Local energies for the spin-1/2 XXZ model on a graph of five sites and five bonds

The bonds ⟨ij⟩ are 1–2, 2–3, 2–4, 2–5, 4–5. H = Σ J [Δ SᵢᶻSⱼᶻ − SᵢˣSⱼˣ − SᵢʸSⱼʸ], in the sector whose total Sᶻ is N below its maximum. Enclose the lowest eigenvalue E₀ for
  (a) N = 2; J = 4; Δ = 3
  (b) N = 2; J = 4; Δ = 0
  (c) N = 2; J = 4; Δ = −1/2

Bounds are rounded outwards (lower ones down, upper ones up). Percentages come from the rounded numbers as printed.

(a) No off-diagonal element is positive, so by Perron–Frobenius some ground state is nonnegative and has every symmetry. Up to the site permutations (1 3) and (4 5), the amplitudes (with their weights) are ψ₁ on ↓↓↑↑↑ (2), ψ₂ on ↓↑↓↑↑ (1), ψ₃ on ↓↑↑↓↑ (4), ψ₄ on ↑↓↑↓↑ (2), ψ₅ on ↑↑↑↓↓ (1). The weight w counts the configurations that share an amplitude. H is symmetric for the squared norm Σ wψ², and ⟨H⟩ = Σ wψ(Hψ)/Σ wψ². On the amplitudes, H acts as
  (Hψ)₁ = −3ψ₁ − 2ψ₂ − 4ψ₃
  (Hψ)₂ = −4ψ₁ + 3ψ₂
  (Hψ)₃ = −2ψ₁ − 5ψ₃ − 2ψ₄
  (Hψ)₄ = −4ψ₃ − 11ψ₄ − 2ψ₅
  (Hψ)₅ = −4ψ₄ + 3ψ₅
The row sums are −9, −1, −9, −17, −1, so E₀ ≥ −17 (Gershgorin).

For any positive ψ, the lowest level is a weighted average of the entry-by-entry ratios Hψ/ψ, as the overlap of ψ with that nonnegative ground state shows. So the least ratio is a lower bound (Barta), while ⟨H⟩ is an upper bound. ψ = (1, 1, 1, 3, 1) gives Hψ = (−9, −1, −13, −39, −9), with ratios −9, −1, −13, −13, −9. The least gives E₀ ≥ −13, and ⟨H⟩ = (−18 − 1 − 52 − 234 − 9)/(2 + 1 + 4 + 18 + 1) = −157/13 ≤ −12.0769.

ψ = (3, 1, 6, 19, 5) gives Hψ = (−35, −9, −74, −243, −61), with ratios of about −11.67, −9, −12.33, −12.79, −12.2. The least gives E₀ ≥ −243/19 ≥ −12.7895, and ⟨H⟩ = (−210 − 9 − 1776 − 9234 − 305)/(18 + 1 + 144 + 722 + 25) = −5767/455 ≤ −12.6747.

ψ = (11, 3, 25, 85, 22) gives Hψ = (−139, −35, −317, −1079, −274), with ratios of about −12.64, −11.67, −12.68, −12.69, −12.45. The least gives E₀ ≥ −1079/85 ≥ −12.6942, and ⟨H⟩ = (−3058 − 105 − 31700 − 183430 − 6028)/(242 + 9 + 2500 + 14450 + 484) ≤ −12.6842.

Hence −12.6942 ≤ E₀ ≤ −12.6842, a gap of 0.27% of the trial energy's depth below the best unsymmetrized configuration (at −9). Numerically (uncertified) E₀ ≈ −12.68439, so the lower bound has 98% of the slack.

(b) Now
  (Hψ)₁ = −2ψ₂ − 4ψ₃
  (Hψ)₂ = −4ψ₁
  (Hψ)₃ = −2ψ₁ − 2ψ₃ − 2ψ₄
  (Hψ)₄ = −4ψ₃ − 2ψ₄ − 2ψ₅
  (Hψ)₅ = −4ψ₄
The row sums are −6, −4, −6, −8, −4, so E₀ ≥ −8.

ψ = (3, 2, 3, 4, 3) gives Hψ = (−16, −12, −20, −26, −16), with ratios of about −5.33, −6, −6.67, −6.5, −5.33. The least gives E₀ ≥ −20/3 ≥ −6.6667, and ⟨H⟩ = (−96 − 24 − 240 − 208 − 48)/(18 + 4 + 36 + 32 + 9) = −56/9 ≤ −6.2222.

ψ = (12, 8, 15, 20, 13) gives Hψ = (−76, −48, −94, −126, −80), with ratios of about −6.33, −6, −6.27, −6.3, −6.15. The least gives E₀ ≥ −19/3 ≥ −6.3334, and ⟨H⟩ = (−1824 − 384 − 5640 − 5040 − 1040)/(288 + 64 + 900 + 800 + 169) ≤ −6.2710.

ψ = (17, 11, 21, 28, 18) gives Hψ = (−106, −68, −132, −176, −112), with ratios of about −6.24, −6.18, −6.29, −6.29, −6.22. The least gives E₀ ≥ −44/7 ≥ −6.2858, and ⟨H⟩ = (−3604 − 748 − 11088 − 9856 − 2016)/(578 + 121 + 1764 + 1568 + 324) ≤ −6.2714.

Hence −6.2858 ≤ E₀ ≤ −6.2714, a gap of 0.23% of the trial energy's depth below the best unsymmetrized configuration (at 0). Numerically E₀ ≈ −6.2716, so the lower bound has 99% of the slack.

(c) Now
  (Hψ)₁ = (1/2)ψ₁ − 2ψ₂ − 4ψ₃
  (Hψ)₂ = −4ψ₁ − (1/2)ψ₂
  (Hψ)₃ = −2ψ₁ − (3/2)ψ₃ − 2ψ₄
  (Hψ)₄ = −4ψ₃ − (1/2)ψ₄ − 2ψ₅
  (Hψ)₅ = −4ψ₄ − (1/2)ψ₅
The row sums are −11/2, −9/2, −11/2, −13/2, −9/2, so E₀ ≥ −13/2.

ψ = (5, 4, 5, 6, 5) gives Hψ = (−51/2, −22, −59/2, −33, −53/2), with ratios −5.1, −5.5, −5.9, −5.5, −5.3. The least gives E₀ ≥ −59/10 = −5.9, and ⟨H⟩ = (−255 − 88 − 590 − 396 − 265/2)/(50 + 16 + 100 + 72 + 25) = −2923/526 ≤ −5.5570.

ψ = (15, 12, 17, 20, 16) gives Hψ = (−169/2, −66, −191/2, −110, −88), with ratios of about −5.63, −5.5, −5.62, −5.5, −5.5. The least gives E₀ ≥ −169/30 ≥ −5.6334, and ⟨H⟩ = (−2535 − 792 − 6494 − 4400 − 1408)/(450 + 144 + 1156 + 800 + 256) ≤ −5.5698.

ψ = (67, 53, 75, 86, 68) gives Hψ = (−745/2, −589/2, −837/2, −479, −378), with ratios of about −5.56, −5.56, −5.58, −5.57, −5.56. The least gives E₀ ≥ −5.58, and ⟨H⟩ = (−49915 − 31217/2 − 125550 − 82388 − 25704)/(8978 + 2809 + 22500 + 14792 + 4624) ≤ −5.5707.

Hence −5.58 ≤ E₀ ≤ −5.5707, a gap of 0.18% of the trial energy's depth below the best unsymmetrized configuration (at −1/2). Numerically E₀ ≈ −5.57076, so the lower bound has over 99% of the slack.